Random isotopes in a harmonic zincblende lattice: the zero-point energy

Atoms of mass 1 (A) and 1/2 (B) on an infinite zincblende lattice of A and B atoms move in three dimensions. A spring along the unit vector d costs ½K(d·(x_i − x_j))², with K = 2 to first neighbours (2 springs per atom) and K = 1 to second neighbours (6 springs per atom). Independently, with probability 2/3, each B atom has its mass multiplied by 9.
Bound the quantum ground-state energy per atom, e, with ħ = 1.

Bounds and ranges, including those in percent, are rounded outwards (lower ends down, upper ends up). Gaps and other percentages come from the printed bounds.

Let ξ = 1 or 1/9 be the factor on a B atom's inverse mass, so that ξ_k = ⟨ξᵏ⟩ = 11/27, 83/243, 731/2187, 6563/19683. With D the force-constant matrix in mass-weighted coordinates, e = ½ tr √D per atom. This is 4.51669 to 4.51791 if every ξ = 1, and 2.75871 to 2.76040 if every ξ = 1/9. It is jointly concave in the ξ's and, as a trace norm, jointly convex in their square roots. By Jensen's inequality, the uniform crystal with ξ = 11/27 gives e ≤ 3.5583, and that with ξ = 25/81 = ⟨√ξ⟩² gives e ≥ 3.3396. With Φ the force constants, D has the spectrum of D′ = √Φ M⁻¹ √Φ, which is linear in the ξ's. Raising one ξ lowers D′^(−1/2), and with it the slope of e in any other, so e is also concave in the probability. Two pure domains thus give e ≥ 1/3 × 4.51669 + 2/3 × 2.75871 ≥ 3.3447.

At most μ₀ = 3 modes per atom can have ω > 0. The moments μ_k = tr Dᵏ per atom are sums over closed walks on the atoms. Staying has the matrix weight Σ K ddᵀ/m, and stepping along a spring −K ddᵀ/m. Using one B atom j times brings a factor ξ_j:
μ₁ = 10 + 20ξ₁ = 490/27
μ₂ = 218/3 + 32ξ₁ + (800/3)ξ₂ + 24ξ₁² = 131782/729
μ₃ = 5107/9 + 288ξ₁ + 640ξ₂ − 64ξ₁² + (32000/9)ξ₃ + 960ξ₁ξ₂ + 24ξ₁³ ≈ 2216.405
μ₄ = 253231/54 + (22400/9)ξ₁ + (16384/3)ξ₂ − (1280/9)ξ₁² + (102400/9)ξ₃ − (11264/9)ξ₁ξ₂ − (512/3)ξ₁³ + (1280000/27)ξ₄ + (51200/3)ξ₁ξ₃ + (25888/3)ξ₂² + 1856ξ₁²ξ₂ + 72ξ₁⁴ ≈ 30407.83

Now 2e sums ω over the modes, and μ_k sums ω²ᵏ. By Hölder's inequality, e ≤ ½√(μ₀μ₁) ≤ 3.6894 and e ≥ ½√(μ₁³/μ₂) ≥ 2.8751. Polynomials that are nonnegative for ω ≥ 0 and have no odd power beyond ω, summed over the modes, do better:
(ω − 1.5)²(ω − 3.5)²(ω² + 10ω + 30.25) = ω⁶ − 34.25ω⁴ + 576.4375ω² − 1312.5ω + 833.765625 ≥ 0, so 2625e ≤ 833.765625μ₀ + 576.4375μ₁ − 34.25μ₂ + μ₃, or e ≤ 3.4239.
ω(ω − 2)²(ω − 4)²(11ω³ + 132ω² + 556ω + 864) = 11ω⁸ − 456ω⁶ + 6576ω⁴ − 47360ω² + 55296ω ≥ 0, so 110592e ≥ 47360μ₁ − 6576μ₂ + 456μ₃ − 11μ₄, or e ≥ 3.1371.

Such polynomials with n double roots need the moments up to μ_2n, and the best roots are Gauss nodes. The moments are exact, from an expansion in the fluctuations of ξ with the listed number of terms.
n | μ_2n/μ_(2n−1) | terms | e ≥ | e ≤ | gap/upper bound | seconds from n − 1 to n
2 | 13.7 | 7730 | 3.172 | 3.420 | 7.3% | 0.02
3 | 15.3 | 94610 | 3.263 | 3.368 | 3.1% | 0.2
4 | 16.1 | 1122646 | 3.3106 | 3.3563 | 1.4% | 3
The moments haven't caught up with the lower bound from uniform crystals, and 3.3447 ≤ e ≤ 3.3563.

The random mixture lies at most 0.35% above two pure domains. At other probabilities, with n = 3 or the domains for the lower bound:
probability | μ₁ | μ₂ | e ≥ | e ≤ | excess over domains
0.1 | 254/9 | 362.07 | 4.3408 (domains) | 4.3550 | at most 0.33%
0.25 | 230/9 | 76034/243 | 4.0771 (domains) | 4.0975 | at most 0.50%
0.5 | 190/9 | 56578/243 | 3.6377 (domains) | 3.6619 | at most 0.67%
0.75 | 50/3 | 12566/81 | 3.1982 (domains) | 3.2198 | at most 0.68%
0.9 | 14 | 74018/675 | 2.9345 (domains) | 2.9530 | at most 0.64%